The band edge of a layered potential

(a) A particle on the line has H = −d²/dx² + V (ħ²/2m = 1). V is periodic, and each period has layers of widths w = (1/2, 1/2, 1/4, 1/4, 1/2) and heights h = (0, 2, 8, 2, 1). Enclose the bottom E₀ of the spectrum.
(b) As in (a), with h = (0, 2, 8, 4, 1).
(c) As in (a), with h = (0, 2, 8, 16, 1).

Bounds are rounded outwards (lower ones down, upper ones up), the free gap is rounded down, and the rank-one test's sum is rounded up. Percentages come from the rounded numbers as printed.

(a) The bottom belongs to a periodic function, and H ≥ V + W′ − W² for any W. The mean of V is μ = (1 + 2 + 1/2 + 1/2)/2 = 2, an upper bound. With W′ = μ − V, W passes the interfaces at 0, 1, 1, −1/2, −1/2, 0 plus a constant, so centring it gives E₀ ≥ 2 − (3/4)² = 23/16 = 1.4375.

On one period −d²/dx² ≥ Δ(1 − |1⟩⟨1|), with Δ ≤ 4π²/(Σw)², the free gap, and |1⟩ the normalized constant. By Cauchy–Schwarz, H ≥ E if E < Δ and Σw/(h + Δ − E) ≤ Σw/Δ. Here π² > 19/2 = Δ, and E = 25/16 passes the rank-one test: 8/127 + 8/159 + 4/255 + 4/159 + 8/143 ≤ 0.2101 ≤ 4/19. So E₀ ≥ 25/16 = 1.5625.

For an upper bound let g be periodic with mean zero and g″ = V − μ, so that ∫Vg = −∫g′². At depth t in each layer, the first-order correction is
  g = 27/128 + 9t/32 − t²: ∫g′² = 403/6144, ∫g² = 3319/163840
  g = 13/128 − 23t/32: ∫g′² = 529/2048, ∫g² = 829/98304
  g = −33/128 − 23t/32 + 3t²: ∫g′² = 193/4096, ∫g² = 20033/983040
  g = 25t/32 − 1/4: ∫g′² = 625/4096, ∫g² = 1297/196608
  g = −7/128 + 25t/32 − t²/2: ∫g′² = 931/6144, ∫g² = 1291/163840
In all ∫g′² = 1037/1536, ∫g² = 15617/245760 and ∫(V − μ)g² = 1513/20480. So 1 + (4/5)g gives E₀ ≤ 2 + (−1037/1600 + 1513/32000)/(2 + 15617/384000) < 1.7056.

So 1.5625 ≤ E₀ ≤ 1.7056, a gap of 48% of the depth below V's mean (0.298). Numerically (uncertified) E₀ ≈ 1.70166. On the same scale the lower bounds 1.4375 and 1.5625 miss it by 89% and 47%, and the upper bounds 2.0000 and 1.7056 by 100% and 1.3%.

(b) The mean of V is μ = (1 + 2 + 1 + 1/2)/2 = 9/4, an upper bound. With W′ = μ − V, W passes the interfaces at 0, 9/8, 5/4, −3/16, −5/8, 0 plus a constant, so centring it gives E₀ ≥ 9/4 − (15/16)² = 351/256 > 1.371.

Here π² > 19/2 = Δ, and E = 7/4 passes the rank-one test: 2/31 + 2/39 + 1/63 + 1/47 + 2/35 ≤ 0.2101 ≤ 4/19. So E₀ ≥ 7/4 = 1.75.

At depth t in each layer, the first-order correction is
  g = 15/64 + 3t/8 − 9t²/8: ∫g′² = 9/128, ∫g² = 1149/40960
  g = 9/64 − 3t/4 − t²/8: ∫g′² = 127/384, ∫g² = 349/40960
  g = −17/64 − 7t/8 + 23t²/8: ∫g′² = 151/3072, ∫g² = 8159/327680
  g = −39/128 + 9t/16 + 7t²/8: ∫g′² = 481/3072, ∫g² = 4089/327680
  g = −7/64 + t − 5t²/8: ∫g′² = 97/384, ∫g² = 73/8192
In all ∫g′² = 55/64, ∫g² = 1697/20480 and ∫(V − μ)g² = 363/4096. So 1 + (4/5)g gives E₀ ≤ 9/4 + (−33/40 + 363/6400)/(2 + 1697/32000) < 1.876.

So 1.750 ≤ E₀ ≤ 1.876, a gap of 33% of the depth below V's mean (0.379). Numerically (uncertified) E₀ ≈ 1.8708. On the same scale the lower bounds 1.371 and 1.750 miss it by 132% and 32%, and the upper bounds 2.250 and 1.876 by 100% and 1.4%.

(c) The mean of V is μ = (1 + 2 + 4 + 1/2)/2 = 15/4, an upper bound. With W′ = μ − V, W passes the interfaces at 0, 15/8, 11/4, 27/16, −11/8, 0 plus a constant, so centring it gives E₀ ≥ 15/4 − (33/16)² = −129/256 > −0.504, no better than min V.

Here π² > 19/2 = Δ, and E = 11/5 passes the rank-one test: 5/73 + 5/93 + 5/306 + 5/466 + 5/83 ≤ 0.20957 ≤ 4/19. So E₀ ≥ 11/5 = 2.2.

At depth t in each layer, the first-order correction is
  g = 3/8 + 15t/16 − 15t²/8: ∫g′² = 75/512, ∫g² = 423/4096
  g = 3/8 − 15t/16 − 7t²/8: ∫g′² = 1501/1536, ∫g² = 453/20480
  g = −5/16 − 29t/16 + 17t²/8: ∫g′² = 1333/3072, ∫g² = 5191/81920
  g = −81/128 − 3t/4 + 49t²/8: ∫g′² = 1069/3072, ∫g² = 7429/81920
  g = −7/16 + 37t/16 − 11t²/8: ∫g′² = 2149/1536, ∫g² = 577/20480
In all ∫g′² = 423/128, ∫g² = 315/1024 and ∫(V − μ)g² = 4489/5120. So 1 + (2/3)g gives E₀ ≤ 15/4 + (−47/16 + 4489/11520)/(2 + 35/256) < 2.558.

So 2.200 ≤ E₀ ≤ 2.558, a gap of 30% of the depth below V's mean (1.21). Numerically (uncertified) E₀ ≈ 2.5364. On the same scale the lower bounds −0.504 and 2.200 miss it by 251% and 28%, and the upper bounds 3.750 and 2.558 by 100% and 1.8%.